Power iteration with two-sided bounds for atoms coupled to cavities on a wheel with seven spokes

The bonds ⟨ij⟩ are 1–2, 1–7, 1–8, 2–3, 2–8, 3–4, 3–8, 4–5, 4–8, 5–6, 5–8, 6–7, 6–8, 7–8. N bosonic excitations hop by −Σ t(bᵢ†bⱼ + bⱼ†bᵢ). On sites 1, 2, 3, 4, 5, 6 and 7 a two-level atom holds at most one, at energy δ, and elsewhere a cavity holds any number, at energy 0. Enclose the lowest eigenvalue E₀ for
  (a) N = 2; t = 1; δ = 1
  (b) N = 2; t = 1 on 1–2, 1–7, 2–3, 3–4, 4–5, 5–6, 6–7 and 2 elsewhere; δ = 4
  (c) N = 2; t = 2; δ = −3
  (d) N = 2; t = 2 on 1–2, 1–7, 2–3, 3–4, 4–5, 5–6, 6–7 and 3 elsewhere; δ = 4

Bounds are rounded outwards (lower ones down, upper ones up). Percentages come from the rounded numbers as printed.

(a) Use the symmetric wavefunction ψ of the N positions, labelled by the sites' occupations. A hop from a site with n bosons then carries a factor n. No off-diagonal element is positive, so by Perron–Frobenius some ground state is nonnegative and has every symmetry. Up to the site permutations (1 2 3 4 5 6 7) and (1 2)(3 7)(4 6), the amplitudes (with their weights) are ψ₁ on 11000000 (14), ψ₂ on 10100000 (14), ψ₃ on 10010000 (14), ψ₄ on 10000001 (14), ψ₅ on 00000002 (1). The weight w counts the configurations that share an amplitude, times N!/Π nᵢ!. H is symmetric for the squared norm Σ wψ², and ⟨H⟩ = Σ wψ(Hψ)/Σ wψ². On the amplitudes, H acts as
  (Hψ)₁ = 2ψ₁ − 2ψ₂ − 2ψ₄
  (Hψ)₂ = −2ψ₁ + 2ψ₂ − 2ψ₃ − 2ψ₄
  (Hψ)₃ = −2ψ₂ − 2ψ₄
  (Hψ)₄ = −2ψ₁ − 2ψ₂ − 2ψ₃ − ψ₄ − ψ₅
  (Hψ)₅ = −14ψ₄

For any positive ψ, E₀ lies between the least and the greatest ratio Hψ/ψ (Collatz–Wielandt), taken entry by entry. A well-chosen constant minus H amplifies the ground state. Apply 2 − H repeatedly, removing common factors. Each row gives valid bounds, rounded outwards, with the first entry that sets each, and the best are kept:
ψ | Hψ | least ratio | greatest ratio
(1, 1, 1, 1, 1) | (−2, −4, −4, −8, −14) | −14.0000 (ψ₅) | −2.0000 (ψ₁)
(2, 3, 3, 5, 8) | (−12, −14, −16, −29, −70) | −8.7500 (ψ₅) | −4.6666 (ψ₂)
(16, 20, 22, 39, 86) | (−86, −114, −118, −241, −546) | −6.3489 (ψ₅) | −5.3636 (ψ₃)
(118, 154, 162, 319, 718) | (−710, −890, −946, −1905, −4466) | −6.2201 (ψ₅) | −5.7792 (ψ₂)
The last ψ has ⟨H⟩ = −16951606/2834554 ≤ −5.9803.

Hence −6.2201 ≤ E₀ ≤ −5.9803, a gap of 4.0% of the trial energy's depth below the best unsymmetrized configuration (at 0). Numerically (uncertified) E₀ ≈ −5.9836, so the lower bound has 99% of the slack.

(b) Now
  (Hψ)₁ = 8ψ₁ − 2ψ₂ − 4ψ₄
  (Hψ)₂ = −2ψ₁ + 8ψ₂ − 2ψ₃ − 4ψ₄
  (Hψ)₃ = −2ψ₂ + 6ψ₃ − 4ψ₄
  (Hψ)₄ = −4ψ₁ − 4ψ₂ − 4ψ₃ + 2ψ₄ − 2ψ₅
  (Hψ)₅ = −28ψ₄

Apply 7 − H repeatedly:
ψ | Hψ | least ratio | greatest ratio
(1, 1, 1, 1, 1) | (2, 0, 0, −12, −28) | −28.0000 (ψ₅) | 2.0000 (ψ₁)
(5, 7, 7, 19, 35) | (−50, −44, −48, −108, −532) | −15.2000 (ψ₅) | −5.6842 (ψ₄)
(85, 93, 97, 241, 777) | (−470, −584, −568, −2172, −6748) | −9.0125 (ψ₄) | −5.5294 (ψ₁)
The last ψ has ⟨H⟩ = −14662536/1770825 ≤ −8.2800.

Hence −9.0125 ≤ E₀ ≤ −8.2800, a gap of 8.8% of the trial energy's depth below the best unsymmetrized configuration (at 0). Numerically E₀ ≈ −8.3785, so the lower bound has 87% of the slack.

(c) Now
  (Hψ)₁ = −6ψ₁ − 4ψ₂ − 4ψ₄
  (Hψ)₂ = −4ψ₁ − 6ψ₂ − 4ψ₃ − 4ψ₄
  (Hψ)₃ = −4ψ₂ − 10ψ₃ − 4ψ₄
  (Hψ)₄ = −4ψ₁ − 4ψ₂ − 4ψ₃ − 7ψ₄ − 2ψ₅
  (Hψ)₅ = −28ψ₄

Apply −3 − H repeatedly:
ψ | Hψ | least ratio | greatest ratio
(1, 1, 1, 1, 1) | (−14, −18, −18, −21, −28) | −28.0000 (ψ₅) | −14.0000 (ψ₁)
(11, 15, 15, 18, 25) | (−198, −266, −282, −340, −504) | −20.1600 (ψ₅) | −17.7333 (ψ₂)
(165, 221, 237, 286, 429) | (−3018, −4078, −4398, −5352, −8008) | −18.7133 (ψ₄) | −18.2909 (ψ₁)
The last ψ has ⟨H⟩ = −59046316/3180475 ≤ −18.5652.

Hence −18.7133 ≤ E₀ ≤ −18.5652, a gap of 1.2% of the trial energy's depth below the best unsymmetrized configuration (at −6). Numerically E₀ ≈ −18.5668, so the lower bound has 99% of the slack.

(d) Now
  (Hψ)₁ = 8ψ₁ − 4ψ₂ − 6ψ₄
  (Hψ)₂ = −4ψ₁ + 8ψ₂ − 4ψ₃ − 6ψ₄
  (Hψ)₃ = −4ψ₂ + 4ψ₃ − 6ψ₄
  (Hψ)₄ = −6ψ₁ − 6ψ₂ − 6ψ₃ − 3ψ₅
  (Hψ)₅ = −42ψ₄

Apply 8 − H repeatedly:
ψ | Hψ | least ratio | greatest ratio
(1, 1, 1, 1, 1) | (−2, −6, −6, −21, −42) | −42.0000 (ψ₅) | −2.0000 (ψ₁)
(10, 14, 14, 29, 50) | (−150, −158, −174, −378, −1218) | −24.3600 (ψ₅) | −11.2857 (ψ₂)
(115, 135, 143, 305, 809) | (−1450, −1782, −1798, −4785, −12810) | −15.8344 (ψ₅) | −12.5734 (ψ₃)
The last ψ has ⟨H⟩ = −40097316/2683417 ≤ −14.9426.

Hence −15.8344 ≤ E₀ ≤ −14.9426, a gap of 6.0% of the trial energy's depth below the best unsymmetrized configuration (at 0). Numerically E₀ ≈ −15.0380, so the lower bound has 89% of the slack.